Foreseeing from small pieces where a 2-RDM bound needs help: 8 electrons in 7 orbitals of the molecule CH₆BN (SMILES BCN) with its C–H7 bond stretched to 1.55 Å

The molecule CH₆BN (SMILES BCN), with its C–H7 bond stretched from 1.10 to 1.55 Å. Bond lengths in Å: B–C 1.57; C–N 1.46. We keep 8 electrons in 7 localized RHF/cc-pVDZ orbitals, and freeze the other 16. Filled in the mean field: 1 = σ(C–N), 2 = σ(B–C), 3 = σ(C–H7), 4 = sp(N). Empty: 5 = σ*(C–H7), 6 = σ*(C–N), 7 = σ*(B–C).

H = Σ h_pq E_pq + ½ Σ (pq|rs)(E_pq E_rs − δ_qr E_ps), where E_pq = a_p†a_q + b_p†b_q, and a and b annihilate up and down electrons. Our bounds are for this finite model, defined by these rounded integrals, with h_pq = h_qp, (pq|rs) = (qp|rs) = (rs|pq) and all others zero. Repulsion integrals under 15 were replaced by their mean field. All energies are in millihartree.
h11 = −4060, h22 = −3407, h33 = −2927, h44 = −3211, h55 = −2681, h66 = −3105, h77 = −2348, h12 = −130, h13 = −86, h14 = −133, h15 = −47, h16 = −11, h17 = 39, h23 = −101, h24 = −19, h25 = −51, h26 = −120, h27 = 452, h34 = −38, h35 = −501, h36 = −91, h37 = 37, h45 = 9, h46 = 96, h56 = −19, h57 = −12, h67 = −14
(11|11) = 750, (11|22) = 398, (11|33) = 348, (11|44) = 522, (11|55) = 393, (11|66) = 673, (11|77) = 376, (22|22) = 685, (22|33) = 367, (22|44) = 266, (22|55) = 407, (22|66) = 435, (22|77) = 586, (33|33) = 536, (33|44) = 251, (33|55) = 525, (33|66) = 366, (33|77) = 342, (44|44) = 708, (44|55) = 269, (44|66) = 502, (44|77) = 250, (55|55) = 561, (55|66) = 420, (55|77) = 381, (66|66) = 665, (66|77) = 410, (77|77) = 552
(14|14) = 37, (15|15) = 16, (16|16) = 168, (23|23) = 19, (25|25) = 24, (26|26) = 24, (27|27) = 129, (35|35) = 154, (46|46) = 29, (56|56) = 25, (57|57) = 19, (67|67) = 21
(11|12) = 19, (11|16) = −45, (11|26) = 36, (11|27) = −92, (11|35) = 104, (11|36) = 26, (11|46) = −28, (11|56) = 15, (11|57) = 23, (22|16) = 92, (22|17) = −20, (22|27) = −56, (22|35) = 114, (22|37) = −18, (22|46) = −20, (22|56) = −27, (33|13) = 16, (33|15) = 24, (33|16) = 65, (33|23) = 27, (33|25) = 25, (33|27) = −70, (33|45) = 17, (33|67) = 18, (44|14) = 37, (44|16) = −134, (44|26) = 24, (44|27) = −36, (44|35) = 42, (44|36) = 20, (44|45) = −43, (44|56) = 18, (55|15) = 20, (55|16) = 83, (55|23) = 20, (55|25) = 20, (55|27) = −97, (55|35) = 16, (55|45) = 18, (55|46) = −17, (55|67) = 18, (66|16) = −15, (66|26) = 25, (66|27) = −109, (66|35) = 118, (66|36) = 18, (66|46) = −23, (66|57) = 19, (77|16) = 87, (77|27) = −33, (77|35) = 105, (77|46) = −18, (77|56) = −19
(12|26) = 16, (14|46) = −25, (15|56) = 16, (16|27) = −41, (16|35) = 41, (16|45) = 20, (23|25) = 20, (25|57) = −18, (26|67) = −19, (27|35) = −46, (36|56) = 17

We want to raise a lower bound on the energy E of the lowest singlet. In a large molecule, trying every condition would be too slow. Can small pieces of it, as in the method of increments, tell us which to add? The variational 2-RDM (two-electron reduced density matrix) lower bound, or bootstrap, is a semidefinite program. Its unknowns are the one- and two-body moments (expectation values), and it minimizes ⟨H⟩ under conditions that the true state meets. The moments that it finds, the minimizer, need not be those of any state. They can be taken real, and averaged over spin rotations. We start with the sum rules ⟨N⟩ = 8, ⟨E_pq N⟩ = 8⟨E_pq⟩ and ⟨S²⟩ = 0, and with ⟨O†O⟩ ≥ 0 for every O that removes two electrons (the P condition), adds two (Q) or moves one (G). At each step we try several further conditions, and keep the cheapest that gains at least nine tenths as much as the best.

For orbital 1, say, α1 = a1†a1, β1 = b1†b1, α1′ = 1 − α1, n1 = E11, m1 = 2 − n1, S1 is its spin, and z1 and d1 project on zero and double occupation. A configuration lists the number of electrons in each orbital. The upper bound comes from a truncated configuration-interaction (CI) trial state, here multireference CISD (up to two electrons moved from 2222000 or 2202200), at −16094.472. Its main configurations, with their weights rounded down, are 2222000 95.6%, 2202200 2.6%, 0222020 0.67%, 2022002 0.45%, 2112101 0.16%, 1212110 0.10%. We build several such states with the help of full CI, which is affordable here, and pick one with a small error. Full CI also guides the search, by showing how much is left to gain. Numbers are computed in floating point unless they are called proved. Proved bounds are rounded outwards. Unproved energies and gains can be off by 1 in their last digit, as we round them so that they add up. Working uses the printed numbers, an expectation value given without working uses the unrounded moments, and a 0 may be a small number rounded.

We group each empty orbital with the filled one with which it has the largest exchange integral (pq|pq), which gives {1,6}, {2,7}, {3,5} and {4}. A piece is a few of these groups, with the other orbitals frozen at their mean-field occupations. P, Q and G are exact for two electrons or two holes, so the error starts with pairs of groups. We compare them with the lowest singlet of each such piece that has two to four empty orbitals.
piece | filled orbitals | largest integral that excites both | gap
{1,2,6,7} | σ(C–N) and σ(B–C) | (16|27) = −41 | 0.381
{1,3,5,6} | σ(C–N) and σ(C–H7) | (16|35) = 41 | 0.410
{2,3,5,7} | σ(B–C) and σ(C–H7) | (27|35) = −46 | 0.724
If these errors simply added, the whole bound's would be 1.515.

Step 1. P, Q and G give −16097.266, which leaves a gap of 2.794. We show a few of the moments, rounded, in units of 10⁻⁵. We mostly pick ones that differ a lot from the trial state's, or that a test below depends on.
moment | meaning | trial state | minimizer
z2 | σ(B–C) empty | 491 | 642
m3n7 | holes in σ(C–H7) times electrons in σ*(B–C) | 259 | 1487
n5n7 | electrons in σ*(C–H7) times electrons in σ*(B–C) | 252 | 1547
S2·S7 | spin correlation of σ(B–C) and σ*(B–C) | −197 | −182
E72² | a pair from σ(B–C) to σ*(B–C) | −13549 | −14399
E52E73 | electrons from σ(B–C) to σ*(C–H7) and from σ(C–H7) to σ*(B–C) | −4316 | −5677
E62E76 | electrons from σ(B–C) to σ*(C–N) and from σ*(C–N) to σ*(B–C) | −8 | 215
Against the trial state, the minimizer changes the terms of H that move no electrons by +5.14. Among the others, it saves most on moving a pair from σ(B–C) to σ*(B–C) (−1.10), then two electrons from σ(B–C) and σ(C–H7) to σ*(C–H7) and σ*(B–C) (−0.94), then a pair from σ(C–N) to σ*(C–N) (−0.75).
With K = n5 + n6 + n7 electrons excited, ⟨K(K − 1)⟩/⟨K⟩ would be 1 for double excitations alone. It is 1.04 in the trial state and 1.69 in the minimizer, whose excitations come in larger bunches.

To find the numbered tests, we scan thousands of simple inequalities at the minimizer, and pick a few that it breaks, favouring short ones with a large estimated gain.

Erdahl's T2 condition is ⟨O†O + OO†⟩ ≥ 0 for any sum O of products of a creator followed by two annihilators. The three-body terms cancel.
(1) This tests the amplitude for moving an electron from σ(B–C) to σ*(B–C) with the T2 operators u = b2†a2a7, v = b5†a2a5 and w = b6†a2a6, writing (u,v) for ⟨u†v + vu†⟩.
(u,u) = ⟨α2β2′α7 + α2′β2α7′⟩ = ⟨α2′ − α2′β2′ − α2′α7 + β2′α7⟩ = 749 − 642 − 723 + 602 = −14, which is already impossible
(v,v) = ⟨α2α5β5′ + α2′α5′β5⟩ = ⟨α5 − α2′α5 + α2′β5 − α5β5⟩ = 3035 − 404 + 377 − 2892 = 116
(w,w) = ⟨α2α6β6′ + α2′α6′β6⟩ = ⟨α6 − α2′α6 + α2′β6 − α6β6⟩ = 978 − 281 + 296 − 841 = 152
(u,v) = ⟨−a7†b5†b2a5⟩ = −82
(u,w) = ⟨−a7†b6†b2a6⟩ = −87
(v,w) = ⟨−a5†b6†b5a6⟩ = 71
For O = 4u + v + w, (O,O) = 16(−14) + 116 + 152 + 8(−82) + 8(−87) + 2(71) = −1166, which is impossible. The trial state gives 511.

(2) X = β2′ + α7 − α2′ takes integer values, so X(X − 1) ≥ 0.
⟨½X(X − 1)⟩ = ⟨α2′ − α2′β2′ − α2′α7 + β2′α7⟩ = 749 − 642 − 723 + 602 = −14, which is impossible. The trial state gives 13.6.

T1 is like T2, but for products of three annihilators. Braces limit O to some orbitals. Doublet or quartet limits O to that spin. We can ask that a few orbitals have a positive reduced density matrix, with only the electron numbers and spins that the other orbitals can complete. Its higher moments are new unknowns, shared with any other condition on those orbitals.
A condition's cost is its number of Lagrange multipliers: one for an equation or inequality, and r(r + 1)/2 for each spin block with r rows, which makes 3724 for P, Q and G. Its gain is the rise in the bound when we add it and solve again. Its gain in its piece is defined in the same way, for the piece made of its own orbitals, with the conditions kept so far that lie there.
condition | cost | gain in its piece | gain
T1 on {1,3,5,6} | 220 | 0.366 | 0.198
T1 on {2,3,5,7} | 220 | 0.652 | 0.475
quartet T2 on {1,2,6,7} | 300 | 0.359 | 0.363
quartet T2 on {2,3,5,7} | 300 | 0.652 | 0.538
density matrix of {1,2,6,7} | 902 | 0.381 | 0.556
density matrix of {1,3,5,6} | 902 | 0.410 | 0.462
We keep quartet T2 on {2,3,5,7}, and the gap falls to 2.256.

Step 2. The unit is now 10⁻⁴.
moment | meaning | trial state | minimizer
d6 | σ*(C–N) doubly occupied | 75 | 84
m2n6 | holes in σ(B–C) times electrons in σ*(C–N) | 15 | 113
n6n7 | electrons in σ*(C–N) times electrons in σ*(B–C) | 9 | 113
E72² | a pair from σ(B–C) to σ*(B–C) | −1355 | −1419
E63E31 | electrons from σ(C–H7) to σ*(C–N) and from σ(C–N) to σ(C–H7) | −4 | 12
⟨K(K − 1)⟩/⟨K⟩ is 1.48, against 1.04 in the trial state.

The negative eigenvalues of the whole T1 matrix, over spin orbitals, add up to −630 in those units, with most weight on products of the orbitals 127 (7%), 356 (6%), 126 (6%) and 156 (5%). Those of T2 add up to −3036, led by 1†35 (3%), 5†16 (3%), 6†35 (3%) and 6†16 (2%).

(3) This tests the amplitude for moving an electron from σ(C–N) to σ*(C–N) with the T2 operators u = b6†a1a6, v = b3†a3a6 and w = b7†a6a7.
(u,u) = ⟨α1α6β6′ + α1′α6′β6⟩ = ⟨α6 − α1′α6 + α1′β6 − α6β6⟩ = 98 − 92 + 80 − 84 = 2
(v,v) = ⟨α3β3′α6 + α3′β3α6′⟩ = ⟨α3′ − α3′β3′ − α3′α6 + β3′α6⟩ = 292 − 274 − 24 + 20 = 14
(w,w) = ⟨α6α7β7′ + α6′α7′β7⟩ = ⟨β7 + α6α7 − α6β7 − α7β7⟩ = 69 + 27 − 29 − 53 = 14
(u,v) = ⟨−a3†b6†b3a1⟩ = −7
(u,w) = ⟨a7†b6†b7a1⟩ = 5
(v,w) = ⟨a3†b7†b3a7⟩ = 1
For O = 4u + 2v − w, (O,O) = 16(2) + 4(14) + 14 + 16(−7) − 8(5) − 4(1) = −54, which is impossible. The trial state gives 81.

T2′ extends T2 by letting each of its two squares add its own single annihilators, on any of the same orbitals, to O.
condition | cost | gain in its piece | gain
quartet T2 on {1,2,6,7} | 300 | 0.359 | 0.242
T1 on {1,3,4,5,6} | 875 | 0.452 | 0.274
density matrix of {1,2,6,7} | 902 | 0.381 | 0.369
density matrix of {1,3,5,6} | 902 | 0.410 | 0.398
density matrix of {2,3,5,7} | 902 | 0.072 | 0.164
quartet T2 on {1,3,4,5,6} | 1275 | 0.462 | 0.364
T2′ on {1,2,6,7} | 2928 | 0.381 | 0.290
T2′ on {1,3,5,6} | 2928 | 0.410 | 0.270
T2′ on {2,3,5,7} | 2928 | 0.072 | 0.053
We keep the density matrix of {1,3,5,6}, and the gap falls to 1.858.

Step 3.
moment | meaning | trial state | minimizer
m2n6 | holes in σ(B–C) times electrons in σ*(C–N) | 15 | 118
n6n7 | electrons in σ*(C–N) times electrons in σ*(B–C) | 9 | 111
E61² | a pair from σ(C–N) to σ*(C–N) | −1649 | −1694
E71² | a pair from σ(C–N) to σ*(B–C) | 8 | 130
E72² | a pair from σ(B–C) to σ*(B–C) | −1355 | −1422
⟨K(K − 1)⟩/⟨K⟩ is 1.37, against 1.04 in the trial state.

(4) This tests the amplitude for moving a pair from σ(C–N) to σ*(C–N) with the T2 operators u = a7†a1a6, v = b6†a1b7 and w = b1†a6b7.
(u,u) = ⟨α1α6α7′ + α1′α6′α7⟩ = ⟨α6 − α1′α6 + α1′α7 − α6α7⟩ = 96 − 90 + 22 − 27 = 1
(v,v) = ⟨α1β6′β7 + α1′β6β7′⟩ = ⟨β7 + α1′β6 − α1′β7 − β6β7⟩ = 69 + 76 − 23 − 27 = 95
(w,w) = ⟨β1′α6β7 + β1α6′β7′⟩ = ⟨1 − β1′ − α6 − β7 + β1′α6 + β1′β7 + α6β7⟩ = 10000 − 92 − 96 − 69 + 76 + 22 + 28 = 9869
(u,v) = ⟨a7†b7†b6a6⟩ = 9
(u,w) = ⟨−a7†b7†b1a1⟩ = −65
(v,w) = ⟨−a6†b6†b1a1⟩ = 847
For O = 20u − 10v + w, (O,O) = 400(1) + 100(95) + 9869 − 400(9) + 40(−65) − 20(847) = −3371, which is impossible. The trial state gives 5005.

From here on, if no candidate gains much, we also try T2′ on one or two pieces of three groups, which we pick by an estimate on the whole molecule.
condition | cost | gain in its piece | gain
quartet T2 on {1,3,5,6} | 300 | 0.000 | 0.000
T1 on {1,3,4,5,6} | 875 | 0.049 | 0.006
T1 on {2,3,4,5,7} | 875 | 0.018 | 0.073
density matrix of {1,2,6,7} | 902 | 0.381 | 0.346
T2′ on {2,3,5,7} | 2928 | 0.072 | 0.055
The last addition has cut the gain of T1 on {1,3,4,5,6} from 0.274 to 0.006. We keep the density matrix of {1,2,6,7}, and the gap falls to 1.512.

Step 4.
moment | meaning | trial state | minimizer
m2m4 | holes in σ(B–C) times holes in sp(N) | 0 | 28
m2n5 | holes in σ(B–C) times electrons in σ*(C–H7) | 33 | 70
n5n7 | electrons in σ*(C–H7) times electrons in σ*(B–C) | 25 | 57
E53² | a pair from σ(C–H7) to σ*(C–H7) | −3210 | −3250
E72² | a pair from σ(B–C) to σ*(B–C) | −1355 | −1405
Against the trial state, the minimizer changes the terms of H that move no electrons by +3.55. Among the others, it saves most on moving a pair from σ(B–C) to σ*(B–C) (−0.65), then a pair from σ(C–H7) to σ*(C–H7) (−0.62), then a pair from σ(C–N) to σ*(C–N) (−0.56).

The negative eigenvalues of T1 add up to −174, led by 467 (9%), 235 (8%), 257 (8%) and 167 (6%). Those of T2 add up to −901, led by 2†46 (4%), 5†35 (3%), 3†35 (3%) and 2†47 (3%).

condition | cost | gain in its piece | gain
T1 on {1,2,6,7} | 220 | 0.000 | 0.000
T1 on {1,3,5,6} | 220 | 0.000 | 0.000
T1 on {1,3,4,5,6} | 875 | 0.049 | 0.006
T1 on {2,3,4,5,7} | 875 | 0.018 | 0.056
density matrix of {2,3,5,7} | 902 | 0.072 | 0.151
quartet T2 on {1,2,4,6,7} | 1275 | 0.002 | 0.014
quartet T2 on {2,3,4,5,7} | 1275 | 0.017 | 0.074
T2′ on {1,3,4,5,6} | 10455 | 0.122 | 0.155
T2′ on {1,2,3,5,6,7} | 30201 | 0.513 | 0.754
We keep T2′ on {1,2,3,5,6,7}, and the gap falls to 0.758.

In one more step we solve with 7 conditions, but the one that we would keep narrows the gap by only 5%. We stop without it.

At two of the four steps, a condition with the largest gain in its piece also gained most in the whole. These four additions cost 32305. Leaving out each addition in turn would lose 0.000, 0.054, 0.000 and 0.754. So the density matrix of {1,2,6,7}, for one, could now be dropped. For comparison, P, Q and G would leave 1.096 with all of T1 at a cost of 6958, or 0.434 with all of T2′ at a cost of 74781.

For the conditions that we kept, the Lagrange multipliers write H as a constant plus terms with nonnegative expectation values (a sum-of-squares certificate, too long to print). Rounding them and the trial state, checking in exact arithmetic and rounding the result outwards proves −16095.231 ≤ E ≤ −16094.472.
Evaluating the certificate in the trial state shows where the remaining gap is, rounded so as to add up: 0.018 in P, 0.063 in Q, 0.318 in G, 0.039 in the density matrix of {1,3,5,6} and 0.320 in T2′ on {1,2,3,5,6,7}. The other conditions have under 0.001 each. Full CI gives −16094.849, so 0.377 of the gap is the trial state's own error.